A sum of squares for the transverse-field Ising model on a square with a triangular roof

Each site has a spin ½ with Pauli matrices X, Y, Z, and a string is a product of these. Enclose the lowest eigenvalue E₀ of
  H = 3Z₁Z₂ − 2Z₁Z₄ − Z₁Z₅ − 2Z₂Z₃ − Z₂Z₅ − 2Z₃Z₄ − 5X₁ − 5X₂ − 4X₃ − 4X₄ − 4X₅

Bounds are rounded outwards (lower ones down, upper ones up). Unless stated otherwise, percentages come from the rounded numbers as printed.

Giving each term its own lowest eigenvalue, E₀ ≥ −33. The aim is to write the energy as a constant plus squares A†A, whose means cannot be negative. H is unchanged by the site permutation (1 2)(3 4). Average the ground state over the group that this generates, and write ≃ between operators that then have equal means. Then H ≃ 3Z₁Z₂ − 4Z₁Z₄ − 2Z₁Z₅ − 2Z₃Z₄ − 10X₁ − 8X₃ − 4X₅. In A†A, two strings with real coefficients leave a cross term only if they commute, and a relative factor i reverses that. Take
  A₁ = 6 + 2Z₁Z₂ − Z₂Z₃ − Z₂Z₅ − 6X₂
    A₁² = 78 + 24Z₁Z₂ − 12Z₂Z₃ − 12Z₂Z₅ − 72X₂ − 4Z₁Z₃ − 4Z₁Z₅ + 2Z₃Z₅ ≃ 78 + 24Z₁Z₂ − 12Z₁Z₄ − 16Z₁Z₅ − 72X₁ − 4Z₁Z₃ + 2Z₃Z₅
  A₂ = 3Z₂ + 2Z₄ − 10Z₃ + 9iY₃
    A₂†A₂ = 194 + 12Z₂Z₄ − 60Z₂Z₃ − 40Z₃Z₄ − 180X₃ ≃ 194 + 12Z₁Z₃ − 60Z₁Z₄ − 40Z₃Z₄ − 180X₃
Let W = 3A₁² + A₂†A₂, and compare it with the energy term by term:
operator | coefficient in W | in 24H
Z₁Z₂ | 3·24 = 72 | 72
Z₁Z₄ | 3·(−12) − 60 = −96 | −96
Z₁Z₅ | 3·(−16) = −48 | −48
Z₃Z₄ | −40 | −48
X₁ | 3·(−72) = −216 | −240
X₃ | −180 | −192
X₅ | 0 | −96
Z₁Z₃ | 3·(−4) + 12 = 0 | 0
Z₃Z₅ | 3·2 = 6 | 0
1 | 3·78 + 194 = 428 | 0
So 24H ≃ W − 428 − 8Z₃Z₄ − 24X₁ − 12X₃ − 96X₅ − 6Z₃Z₅. As ⟨W⟩ ≥ 0 and no string's mean exceeds 1 in size, E₀ ≥ (−428 − 8 − 24 − 12 − 96 − 6)/24 = −287/12 ≥ −23.9167.

For an upper bound, start from the state with X₁ = X₂ = X₃ = X₄ = X₅ = 1. With c = cos θ and s = sin θ, U = exp(iθG/2) has U†PU = cP + i·sPG if P anticommutes with G. Apply U in turn for
  G = Y₁Z₂, c₁ = 24/25, s₁ = −7/25
  G = Z₃Y₄, c₂ = 24/25, s₂ = 7/25
  G = Z₁Y₄, c₃ = 40/41, s₃ = 9/41
  G = Y₂Z₃, c₄ = 40/41, s₄ = 9/41
Only products of the fixed strings have nonzero means in the starting state, so ⟨Z₁Z₂⟩ = s₁c₄ = −56/205, ⟨Z₁Z₄⟩ = c₂s₃ = 216/1025, ⟨Z₁Z₅⟩ = ⟨Z₂Z₅⟩ = 0, ⟨Z₂Z₃⟩ = c₁s₄ = 216/1025, ⟨Z₃Z₄⟩ = s₂c₃ = 56/205, ⟨X₁⟩ = c₁c₃ = 192/205, ⟨X₂⟩ = c₁c₄ = 192/205, ⟨X₃⟩ = c₂c₄ = 192/205, ⟨X₄⟩ = c₂c₃ = 192/205, ⟨X₅⟩ = 1. This gives ⟨H⟩ = 3·(−56/205) − 2·(216/1025) − 2·(216/1025) − 2·(56/205) − 5·(192/205) − 5·(192/205) − 4·(192/205) − 4·(192/205) − 4 ≤ −23.0673.

Hence −23.9167 ≤ E₀ ≤ −23.0673, a gap of 3.7% of the trial energy's depth below the spectrum's mean (at 0). Numerically (uncertified) E₀ ≈ −23.1544, so the lower bound has 90% of the slack. Of the unrounded lower bound's slack in the ground state, in shares rounded to add up, the squares in turn hold 11%, 8%, and the leftover terms 81%.